Stability against breakup of charges (+4, −1, −1, −1) of masses (3, 1, 1, 1)

Four point charges move in continuous three-dimensional space, with H = Σ pᵢ²/2mᵢ + Σᵢ<ⱼ qᵢqⱼ/rᵢⱼ and ħ = 1. Particles 1 to 4 have charges +4, −1, −1, −1 and masses 3, 1, 1, 1. E is the bottom of the spectrum, at zero total momentum. No exclusion principle is imposed, as if identical particles were bosons or all had different internal states. Labels such as 12 name groups of particles. Is there a bound state, and by how much?

All bounds are rounded outwards (lower ones down, upper ones up). Percentages come from the printed numbers and, except the first trial function's, are rounded down.

By the HVZ theorem the continuum starts at the lowest breakup into two fragments. A trial energy proves binding only against lower bounds on those. A fragment with no attraction counts as 0, and a pair with attraction −g/r and ν = 1/mᵢ + 1/mⱼ has −g²/(2ν). Triples are bounded below by a verified local energy (Barta) or by their pairs. Upper bounds come from Gaussians or from their own breakups. Rounded outwards:
12, 13, 14: g = 4, ν = 4/3, energy −6
123, 124, 134: [−10.2991, −10.2796], at least 71% below its pair 12

The breakups, up to symmetry, are:
fragments | their charges | energy
123 + 4 | +2, −1 | [−10.2991, −10.2796]
12 + 34 | +3, −2 | −6
234 + 1 | −3, +4 | 0
The lowest is 123 + 4. If the lowest breakup has oppositely charged fragments, their 1/r tail binds them. Here every breakup is of that type. So the system is bound whatever a trial function gives.

A first trial function is exp(−Σ aᵢⱼrᵢⱼ²), with a₁₂ = a₁₃ = a₁₄ = 1.7 and the rest zero. Its kinetic energy is (3/2)Σaν ≈ (3/2)(3 × 1.7 × 4/3) ≈ 10.20. Each ⟨1/r⟩ is √(8/(πΩ)), where Ω is the pair's resistance in a network of conductances aᵢⱼ: Ω₁₂ = Ω₁₃ = Ω₁₄ = 0.5882, Ω₂₃ = Ω₂₄ = Ω₃₄ = 1.176. The potential energy is −12 × 2.081 + 3 × 1.472 ≈ −20.56. The total, about −10.36, is 0.59% below −10.2991.

Sums of such Gaussians, symmetrized and with every aᵢⱼ locally optimized as a random search adds terms, under a growing cap on their widths, give in ball arithmetic the upper bounds U. Margins are relative, and rounded down.
Gaussians | U | margin below −10.2991 | below −10.2796 (no proof) | seconds
1 | −11.91 | 15.6% | 15.8% | 0.02
3 | −12.92 | 25.4% | 25.6% | 0.05
8 | −13.02 | 26.4% | 26.6% | 0.2
20 | −13.0341 | 26.5% | 26.7% | 0.7
60 | −13.0354 | 26.5% | 26.8% | 2.1
200 | −13.0354 | 26.5% | 26.8% | 10

U first passes −10.2991 with one Gaussian. The system is bound, by at least 2.73. A separate splitting of H into triples gives E ≥ −13.153, so the binding energy is at most 2.88.

In the last trial state (⟨1/r⟩ is rounded so as to raise the energy, and ⟨r⟩ is uncertified):
pairs | qᵢqⱼ | ⟨1/r⟩ | ⟨r⟩ | ⟨r⟩ of the pair alone
12, 13, 14 | −4 | 2.5629 | 0.609 | 0.500
23, 24, 34 | +1 | 1.5614 | 0.873 | –